Rydberg blockade on a 17-site patch of the triangular lattice, at detuning Δ = 2

17 atoms sit on a triangular grid of spacing 1 (dots are empty):
   .   1   2   .
 .   .   .   3   4
   .   5   6   7
 8   .   9   .  10
  11  12  13   .
14  15   .   .   .
   .  16  17   .
A radius of 1.3 blockades 22 pairs: 1–2, 2–3, 3–4, 3–6, 3–7, 4–7, 5–6, 5–9, 6–7, 6–9, 7–10, 8–11, 9–12, 9–13, 11–12, 11–14, 11–15, 12–13, 12–15, 14–15, 15–16, 16–17. No such pair may be doubly excited. In units of half the Rabi frequency, H = −Σ σˣᵢ − Δk on the allowed configurations, where k counts excited atoms and Δ = 2. Bound the lowest energy E₀.

Bounds, including those on Hψ/ψ, ⟨k⟩ and the cliques' levels, are rounded outwards (lower ones down, upper ones up). Widths come from the printed bounds.

Keeping the blockade only inside the cliques {1,2}, {3,4,7}, {5,6,9}, {8}, {10}, {11,14,15}, {12,13}, {16,17} enlarges the space, which can only lower the energy. Each clique is then a superatom whose drive grows as √size, with lowest level −(2 + √(4 + 4×3))/2 = −3, −(2 + √(4 + 4×2))/2 > −2.733 and −(2 + √(4 + 4×1))/2 > −2.415, so E₀ ≥ −3×3 − 3×2.733 − 2×2.415 = −22.029.

Off-diagonal elements are ≤ 0, so E₀ ≥ min Hψ/ψ for any ψ > 0 (Barta). The N(k) configurations with k excitations leave at most F(k) atoms free to be excited. Take ψ = 1.2ᵏ. Then Hψ/ψ (last column) is lowest for an excited set that leaves the most free:
k | N | such a set | its free atoms | F | −k/1.2 − 2k − 1.2F ≥
0 | 1 | {} | {1…17} | 17 | −20.4
1 | 17 | {1} | {3…17} | 15 | −20.84
2 | 114 | {1,8} | {3…7,9,10,12…17} | 13 | −21.27
3 | 392 | {1,4,10} | {5,6,8,9,11…17} | 11 | −21.7
4 | 757 | {1,4,8,10} | {5,6,9,12…17} | 9 | −22.14
5 | 843 | {1,4,8,10,14} | {5,6,9,12,13,16,17} | 7 | −22.57
6 | 533 | {1,4,8,10,14,16} | {5,6,9,12,13} | 5 | −23
7 | 179 | {1,3,5,8,10,12,14} | {16,17} | 2 | −22.24
8 | 25 | {1,3,5,8,10,12,14,16} | {} | 0 | −22.67
So this ψ gives E₀ ≥ −23.00. From above, ψ = 1.9ᵏ weights the rows by N×3.61ᵏ, mostly k = 4 (3.2%), k = 5 (12.9%), k = 6 (29.5%), k = 7 (35.8%) and k = 8 (18.0%). The unrounded weights give ⟨k⟩ ≥ 6.5096, so E₀ ≤ −(2 + 2/1.9)⟨k⟩ ≤ −19.87.

Now let ψ be any function of k. Barta gives E₀ ≥ −22.57 if every ratio r(k) = ψ(k+1)/ψ(k) has F(k)r(k) ≤ 22.57 − 2k − k/r(k−1). Rounding each down:
  r(0) = 22.57/17 → 1.327
  r(1) = (22.57 − 2 − 1/1.327)/15 → 1.321
  r(2) = (22.57 − 4 − 2/1.321)/13 → 1.311
  r(3) = (22.57 − 6 − 3/1.311)/11 → 1.298
  r(4) = (22.57 − 8 − 4/1.298)/9 → 1.276
  r(5) = (22.57 − 10 − 5/1.276)/7 → 1.235
  r(6) = (22.57 − 12 − 6/1.235)/5 → 1.142
  r(7) = (22.57 − 14 − 7/1.142)/2 → 1.22
and finally 22.57 − 16 − 8/1.22 ≈ 0.013 ≥ 0. This is a tridiagonal eigenproblem with squared off-diagonals (k+1)F(k) = 17, 30, 39, 44, 45, 42, 35, 16. Rayleigh's upper bound replaces F(k) by its mean (k+1)N(k+1)/N(k), giving 17, 2²×114/17 ≈ 26.8, 3²×392/114 ≈ 30.9, 4²×757/392 ≈ 30.9, 5²×843/757 ≈ 27.8, 6²×533/843 ≈ 22.8, 7²×179/533 ≈ 16.5, 8²×25/179 ≈ 8.94.

Or each excited atom brings its own factor:
atoms | neighbours | factor | true occupation ≈
1, 17 | 1: {2} | 1.37 | 0.49
8, 10 | 8: {11} | 2.15 | 0.85
2, 16 | 2: {1,3} | 1.37 | 0.30
4, 14 | 4: {3,7} | 1.37 | 0.74
5, 13 | 5: {6,9} | 1.32 | 0.48
3, 15 | 3: {2,4,6,7} | 1.36 | 0.08
6, 12 | 6: {3,5,7,9} | 1.31 | 0.30
7, 11 | 7: {3,4,6,10} | 0.31 | 0.002
9 | 9: {5,6,12,13} | 0.28 | 0.004
Of the 2861 configurations, none is worse than the first of these three:
  {7,9,11} excited, {1,2,16,17} free: −6 − 2/0.31 − 1/0.28 − 4×1.37 ≥ −21.504
  {2,7,9,11} excited, {16,17} free: −8 − 1/1.37 − 2/0.31 − 1/0.28 − 2×1.37 ≥ −21.493
  {1,7,9,11} excited, {16,17} free: −8 − 1/1.37 − 2/0.31 − 1/0.28 − 2×1.37 ≥ −21.493
So E₀ ≥ −21.504, against −23.00 with one factor.

Barta's and Rayleigh's bounds, each optimized separately, with parameters counted after symmetry and widths relative to the 4.74 that driving provably gains below −16:
  ψ(k), from the two tridiagonal eigenvalues (8 parameters): [−22.5664, −19.8895], 56%
  a factor per excited atom (9 parameters, 0.1 s): [−21.3836, −20.7041], 14%
  × a function of k (16 parameters, 0.1 s): [−21.3564, −20.7045], 14%
  × a factor per free atom (21 parameters, 0.4 s): [−20.9174, −20.7358], 3.8%
  × pair factors at distance 2 in the blockade graph (33 parameters, 0.5 s): [−20.8518, −20.7365], 2.4%
  eigenvector (all 2861 configurations): [−20.7401, −20.7400]

Elsewhere ψ(k) gives [−3.83, −3.59] at Δ = −4, [−11.99, −9.88] at Δ = 0 and [−160.81, −160.44] at Δ = 20. For large Δ the ends approach −8Δ − 16/Δ and −8Δ − 8.94/Δ.